The hyperfine ground state of a copper complex with 18 nuclei

A spin 1/2, S₁, has H = Σ A S₁·I (model values, MHz) with 4 × ¹H (I = 1/2, A = 15), 2 × ³⁵Cl (I = 3/2, A = 12), 1 × ¹⁴N (I = 1, A = 8), 4 × ³¹P (I = 1/2, A = 5), 4 × ³¹P (I = 1/2, A = 2), 2 × ¹H (I = 1/2, A = −4) and 1 × ⁶³Cu (I = 3/2, A = −30). Bound the lowest energy E₀.

Bounds are rounded outwards (lower ones down, upper ones up), term by term in the sums for δ. Errors come from the printed bounds.

E₀ is at least the sum of the minima of H's parts, and for spins a ≤ b a dot product lies between −a(b+1) and ab. Nucleus by nucleus, E₀ ≥ −4×15×(1/2)×(1/2 + 1) − 2×12×(1/2)×(3/2 + 1) − 8×(1/2)×(1 + 1) − 4×5×(1/2)×(1/2 + 1) − 4×2×(1/2)×(1/2 + 1) − 2×4×(1/2)×(1/2) − 30×(1/2)×(3/2) = −128.5.

Call the groups' total spins S₂ to S₈. A star of bonds has no sign problem, so by Perron–Frobenius the ground state has each at its largest size, K = 4×1/2 = 2 for S₂, 2×3/2 = 3 for S₃, 1 for S₄, 4×1/2 = 2 for S₅, 4×1/2 = 2 for S₆, 2×1/2 = 1 for S₇ and 3/2 for S₈. Lieb–Mattis gives its total spin, S = |2 + 3 + 1 + 2 + 2 − 1 − 3/2 − 1/2| = 7. The collinear state gives E₀ ≤ −(1/2)×(15×2 + 12×3 + 8×1 + 5×2 + 2×2 + 4×1 + 30×3/2) = −68.5, and group by group E₀ ≥ −15×(1/2)×(2 + 1) − 12×(1/2)×(3 + 1) − 8×(1/2)×(1 + 1) − 5×(1/2)×(2 + 1) − 2×(1/2)×(2 + 1) − 4×(1/2)×1 − 30×(1/2)×(3/2) = −89.5.

Slice the couplings into nested layers, each with one coupling to a sum of spins S(…):
  3 S₁·S₂ ≥ −3×(1/2)×(2 + 1) = −4.5
  4 S₁·S(2,3) ≥ −4×(1/2)×(5 + 1) = −12
  3 S₁·S(2,3,4) ≥ −3×(1/2)×(6 + 1) = −10.5
  3 S₁·S(2,3,4,5) ≥ −3×(1/2)×(8 + 1) = −13.5
  2 S₁·S(2…6) ≥ −2×(1/2)×(10 + 1) = −11
  −4 S₁·S₇ ≥ −4×(1/2)×1 = −2
  −30 S₁·S₈ ≥ −30×(1/2)×(3/2) = −22.5
So E₀ ≥ −76.

The negative couplings give at least −24.5, and the positive ones can be treated better. For spin 1/2 and A > 0 the ground state has every group up and the central spin down, mixed with single flip-flops. Its energy is −ΣAK/2 − δ, where the secular equation reads δ = Σ A²K/(2ΣAK + 2δ − A). Here 2ΣAK = 176 and A²K = 15²×2 = 450, 12²×3 = 432, 8²×1 = 64, 5²×2 = 50, 2²×2 = 8. The right side falls with δ, so upper and lower bounds alternate, starting from half the largest A:
  δ ≤ 7.5 gives δ ≥ 450/176 + 432/179 + 64/183 + 50/186 + 8/189 ≥ 2.556 + 2.413 + 0.349 + 0.268 + 0.042 = 5.628
  δ ≥ 5.628 gives δ ≤ 450/172.256 + 432/175.256 + 64/179.256 + 50/182.256 + 8/185.256 ≤ 2.613 + 2.465 + 0.358 + 0.275 + 0.044 = 5.755
  δ ≤ 5.755 gives δ ≥ 450/172.51 + 432/175.51 + 64/179.51 + 50/182.51 + 8/185.51 ≥ 2.6085 + 2.4613 + 0.3565 + 0.2739 + 0.0431 = 5.7433
  δ ≥ 5.7433 gives δ ≤ 450/172.4866 + 432/175.4866 + 64/179.4866 + 50/182.4866 + 8/185.4866 ≤ 2.6089 + 2.4618 + 0.3566 + 0.274 + 0.0432 = 5.7445
So E₀ ≥ −24.5 − (176/4 + 5.7445) = −74.2445.

From above, couple spins of sizes a and b to c (a ⊗ b → c), step by step. In a coupled state Sᵢ acts as gᵢS(X) (projection theorem), with g = 1 at first. Joining X to Y adds the energy G times the product S(X)·S(Y), where G = Σ A gᵢgⱼ over the bonds between them:
  Align S(1,7,8) to 3: g = 1/6 for spin 1/2, 1/3 for spin 1 and 1/2 for spin 3/2, inner bonds −4×0.5 − 30×0.75 = −24.5.
  Align S(2,3,4,5) to 8: g = 1/8 for spin 1, 1/4 for spin 2 and 3/8 for spin 3.
  S(1,7,8) with S(2,3,4,5), 3 ⊗ 8 → 5: product (30 − 12 − 72)/2 = −27, G = 15×(1/6)×(1/4) + 12×(1/6)×(3/8) + 8×(1/8)×(1/6) + 5×(1/6)×(1/4) = 1.75, energy −47.25; g scales by (12 − 27)/30 = −1/2 and 3/2.
  S(1…5,7,8) with S₆, 5 ⊗ 2 → 7: product (56 − 30 − 6)/2 = 10, G = 2×(−1/12) = −1/6, energy −5/3.
So E₀ ≤ −24.5 − 47.25 − 5/3 = −881/12, with S = 7.

Diagonalizing 1104 states certifies −74.097 ≤ E₀ ≤ −74.096 MHz. Measured from the upper end, and relative to the 5.596 that it gains below the collinear state, the errors are 972% for nuclei, 275% for groups, 34% for layers, 2.7% for δ and 12% for the coupled state. At total Sᶻ = 7, ⟨Sᶻ⟩ ≈ −0.421 for S₁, 1.851 for S₂, 2.817 for S₃, 0.959 for S₄, 1.950 for S₅, 1.984 for S₆, −0.866 for S₇ and −1.274 for S₈.